Two-electron density-matrix bounds for HPF, (11e, 8o)

The model geometry is Cs, with these bond lengths in Å: P–F 1.62; P–H 1.44. Angle: H–P–F 96°. H is the Coulomb Hamiltonian of 11 electrons in the 8 natural orbitals of a ²A″ CASSCF/cc-pVDZ solution, with 7 inner orbitals (6 a′, 1 a″) kept full. This finite model is defined by its integrals in double precision, and its lower bounds say nothing about the continuum.

Orbitals (Cs labels; main atomic weights; outer means beyond the valence shells):
1 (a′): F 2s
2 (a′): on P; P 3s 75%, P 3p 17%
3 (a″): F 2pπ
4 (a′): F 2p
5 (a′): σ(P–F); F 2p 75%, P 3p 20%
6 (a″): P 3pπ
7 (a′): σ*(P–F); P 3p 48%, F 2p 14%, non-valence 26%
8 (a′): outer F p

The determinant Φ with occupations |22222100⟩ and unpaired spins up lies at −440.7393 hartree. E is H's lowest doublet eigenvalue, in millihartree (mEh) from there, and −E will be called the correlation energy. How closely does each positivity condition bound E, and what does it forbid?

Energy bounds are rounded outwards (lower ones down, upper ones up). The gaps and percentages that follow come from the printed numbers, and are rounded down where marked ≥.

⟨H⟩ is linear in the one- and two-electron density matrices (the moments), so its minimum under conditions that every state obeys is a lower bound, here certified in interval arithmetic. The minimizing moments are called the optimum. With annihilators a, occupations n = a†a and their total N, ⟨B†B⟩ ≥ 0 for any linear combination B of monomials aa (D), a†a† (Q) or a†a (G). For aaa (T1) or a†aa (T2), the three-electron terms cancel in ⟨B†B + BB†⟩ ≥ 0. With S_z = S = 1/2, the sum rules are ⟨X(N↑ − 6)⟩ = ⟨X(N↓ − 5)⟩ = ⟨XS₊⟩ = 0 for X = 1 or a†a. They fix 15 ↑↑, 30 ↑↓ and 10 ↓↓ electron pairs, and 1, 6 and 3 hole pairs. The 1,596 distinct moments fill blocks of these sizes.
operators | A′ | A″
D, Q, ΔS_z = 0 | 40 | 24
D, Q, ΔS_z = ±1 | 16 | 12
G, ΔS_z = 0 | 80 | 48
G, ΔS_z = ±1 | 40 | 24
T1, ΔS_z = ±1/2 | 120 | 104
T1, ΔS_z = ±3/2 | 26 | 30
T2, ΔS_z = ±1/2 | 408 | 328
T2, ΔS_z = ±3/2 | 120 | 104

H couples Φ by V = 206 mEh to a function with occupations |22220120⟩ that lies Δ = 2087 above it, so those two alone reach about Δ/2 − √(V² + Δ²/4) = −20. Full CI (492 ²A″ functions) gives a state Ψ with the leading weights |22222100⟩ 0.978, |22220120⟩ 0.0069, |22211111⟩ 0.0069, |22202102⟩ 0.0030, |22121210⟩ 0.0027, |22112201⟩ 0.00098 and occupations 2.000, 1.999, 1.996, 1.985, 1.976, 1.004, 0.026, 0.015. Ψ proves E ≤ −60.8103 and is numerically exact, so a lower bound's gap to that is its own slack. Among cheaper upper bounds, CISD (112 functions) gives −59.26, CISDT (302 functions) gives −60.06 and CISDTQ (457 functions) gives −60.786, with excitations counted by orbital occupations.

In the ladder, Pauli caps each spin orbital at one electron. An eigenvalue is the least value of a condition's mean square over B with coefficients of norm 1, and the last column has those below −10⁻⁵ of the next two conditions, at each optimum.
conditions | E ≥ | gap | gap over −E | seconds | eigenvalues
D | −11824 | 11763.1897 | 19344% | 1.9 | Q −4.4, G −25
D+Pauli | −8430 | 8369.1897 | 13763% | 1.6 | Q −1.0, G −7.7
DQ | −282 | 221.1897 | 364% | 2.4 | G −0.50, T1 −0.13
DG | −70.04 | 9.2297 | 15% | 2.9 | Q −0.014, T1 −0.0096
DQG | −62.739 | 1.9287 | 3.2% | 3.2 | T1 −0.00080, T2 −0.0013
DQG+T1 | −62.157 | 1.3467 | 2.2% | 5.3 | T2 −0.00053
DQG+T2 | −60.9136 | 0.1033 | 0.17% | 34 | –
DQG+T1+T2 | −60.9136 | 0.1033 | 0.17% | 36 | –

D alone lets orbital 2 [on P] hold 5.40 electrons, and Pauli closes 29% of the D gap.

The D+Pauli optimum violates Q, for example on orbital 2 [on P]. For B = a†₂↑a†₂↓, B†B = (1−n₂↑)(1−n₂↓) = 1 − n₂↑ − n₂↓ + n₂↑n₂↓ has the rounded mean 0.000 in Ψ, but −0.942 in that optimum. In all, Q closes 97% of the D+Pauli gap. Imposing this inequality alone gives E ≥ −8080, or 4.3% of the gain from Q.

The DQ optimum violates G, for example on orbitals 4 [F 2p], 5 [σ(P–F)], 7 [σ*(P–F)] and 8 [outer F p]. Take B₁ = a†₈↓a₄↓, B₂ = a†₄↑a₈↑ and B₃ = a†₅↓a₇↓.
rounded mean of | Ψ | DQ
B₁†B₁ = n₄↓(1−n₈↓) = n₄↓ − n₄↓n₈↓ | 0.992 | 0.947
B₂†B₂ = (1−n₄↑)n₈↑ = n₈↑ − n₄↑n₈↑ | 0.007 | 0.053
B₃†B₃ = (1−n₅↓)n₇↓ = n₇↓ − n₅↓n₇↓ | 0.012 | 0.052
B₁†B₂ = a†₄↓a₈↓a†₄↑a₈↑ = a†₄↑a†₄↓a₈↓a₈↑ | −0.055 | −0.226
B₁†B₃ = a†₄↓a₈↓a†₅↓a₇↓ = −a†₄↓a†₅↓a₈↓a₇↓ | 0.036 | 0.224
B₂†B₃ = a†₈↑a₄↑a†₅↓a₇↓ = −a†₅↓a†₈↑a₇↓a₄↑ | −0.006 | 0.000
For B = B₁ + 2B₂ − 2B₃, the last column gives ⟨B†B⟩ = 0.947 + 4×0.053 + 4×0.052 − 4×0.226 − 4×0.224 − 8×0.000 = −0.433, against 0.752 in Ψ. In all, G closes 99.1% of the DQ gap. Imposing this 3×3 block alone gives E ≥ −266, or 7.3% of the gain from G. All of G on these 4 orbitals gives E ≥ −142.7, or 64% of that gain.

The DG optimum violates Q, for example on orbitals 5 [σ(P–F)] and 7 [σ*(P–F)]. Take B₁ = a†₇↑a†₇↓ and B₂ = a†₅↑a†₅↓.
rounded mean of | Ψ | DG
B₁†B₁ = (1−n₇↑)(1−n₇↓) = 1 − n₇↑ − n₇↓ + n₇↑n₇↓ | 0.9822 | 0.9798
B₂†B₂ = (1−n₅↑)(1−n₅↓) = 1 − n₅↑ − n₅↓ + n₅↑n₅↓ | 0.0072 | 0.0061
B₁†B₂ = a₇↓a₇↑a†₅↑a†₅↓ = a†₅↑a†₅↓a₇↓a₇↑ | −0.0830 | −0.0905
In the last column the cross term's size exceeds the Cauchy–Schwarz limit √(0.9798×0.0061) = 0.0773. For B = B₁ + 9B₂, ⟨B†B⟩ = 0.9798 + 81×0.0061 − 18×0.0905 = −0.1551, against 0.0714 in Ψ. In all, Q closes 79% of the DG gap. Imposing this 2×2 block alone gives E ≥ −69.84, or 2.7% of the gain from Q. All of Q on these 2 orbitals gives E ≥ −69.71, or 4.5% of that gain.

The DQG optimum violates T1, for example on orbitals 4 [F 2p], 5 [σ(P–F)] and 8 [outer F p]. For B = a₈↓a₅↓a₄↓ (braces are anticommutators), {B†, B} = n₄↓n₅↓n₈↓ + (1−n₄↓)(1−n₅↓)(1−n₈↓) = 1 − n₄↓ − n₅↓ − n₈↓ + n₄↓n₅↓ + n₄↓n₈↓ + n₅↓n₈↓ has the mean 0.0001 in Ψ, but −0.0003 in that optimum. In all, T1 closes 30% of the DQG gap. Imposing this inequality alone gives E ≥ −62.728, or 1.9% of the gain from T1. All of T1 on these 3 orbitals gives E ≥ −62.682, or 9.8% of that gain.

The DQG optimum violates T2, for example on orbitals 4 [F 2p], 7 [σ*(P–F)] and 8 [outer F p]. For B = a†₇↑a₈↓a₄↓, {B†, B} = n₄↓(1−n₇↑)n₈↓ + (1−n₄↓)n₇↑(1−n₈↓) = n₇↑ − n₄↓n₇↑ + n₄↓n₈↓ − n₇↑n₈↓ has the mean 0.0003 in Ψ, but −0.0005 in that optimum. In all, T2 closes 95% of the DQG gap. Imposing this inequality alone gives E ≥ −62.713, or 1.4% of the gain from T2. All of T2 on these 3 orbitals gives E ≥ −62.564, or 9.6% of that gain.

The DQG+T1 optimum violates T2, for example on orbitals 3 [F 2pπ], 5 [σ(P–F)], 6 [P 3pπ] and 7 [σ*(P–F)]. Take B₁ = a†₅↑a₇↓a₃↓ and B₂ = a†₃↑a₆↓a₃↓.
rounded mean of | Ψ | DQG+T1
{B₁†, B₁} = n₃↓(1−n₅↑)n₇↓ + (1−n₃↓)n₅↑(1−n₇↓) = n₅↑ − n₃↓n₅↑ + n₃↓n₇↓ − n₅↑n₇↓ | 0.00818 | 0.00844
{B₂†, B₂} = (1−n₃↑)n₃↓n₆↓ + n₃↑(1−n₃↓)(1−n₆↓) | 0.00009 | 0.00000
{B₁†, B₂} = −[n₃↓ + (1−n₃↓)]a†₃↑a†₇↓a₆↓a₅↑ = −a†₃↑a†₇↓a₆↓a₅↑ | 0.00058 | 0.00074
In the last column B₂ has a mean square of about zero, which by Cauchy–Schwarz leaves no room for such a cross term. For B = B₁ − 7B₂, ⟨B†B + BB†⟩ = 0.00844 + 49×0.00000 − 14×0.00074 = −0.00192, against 0.00447 in Ψ. In all, T2 closes 92% of the DQG+T1 gap. Imposing this 2×2 block alone gives E ≥ −62.154, or 0.2% of the gain from T2. All of T2 on these 4 orbitals gives E ≥ −62.148, or 0.7% of that gain.

The optima's moments, here and above, are uncertified. In this selection, n with no arrow counts both spins, and S is an orbital's spin.
rounded mean of | Ψ | DQG+T1+T2 | DQG+T1 | DQG | DQ
n₁ | 2.000 | 2.000 | 1.999 | 1.999 | 2.000
n₂ | 1.999 | 1.999 | 1.999 | 1.998 | 1.994
n₃ | 1.996 | 1.996 | 1.995 | 1.995 | 1.883
n₄ | 1.985 | 1.985 | 1.985 | 1.984 | 1.894
n₅ | 1.976 | 1.976 | 1.975 | 1.975 | 1.896
n₆ | 1.004 | 1.004 | 1.005 | 1.006 | 1.118
n₇ | 0.026 | 0.026 | 0.027 | 0.027 | 0.109
n₈ | 0.015 | 0.015 | 0.015 | 0.015 | 0.106
a†₇↑a†₇↓a₅↓a₅↑ | −0.083 | −0.083 | −0.085 | −0.085 | −0.220
a†₈↑a†₈↓a₄↓a₄↑ | −0.055 | −0.056 | −0.057 | −0.059 | −0.226
a†₇↑a†₇↓a₂↓a₂↑ | −0.014 | −0.014 | −0.017 | −0.020 | −0.031
S₅·S₇ | −0.007 | −0.007 | −0.007 | −0.007 | 0.000
S₄·S₈ | −0.006 | −0.006 | −0.006 | −0.006 | 0.000

So −60.9136 ≤ E ≤ −60.8103. CISD provably holds at least 59.26/62.739 ≥ 94.4% of the correlation energy by DQG, and 59.26/60.9136 ≥ 97.2% by DQG+T1+T2.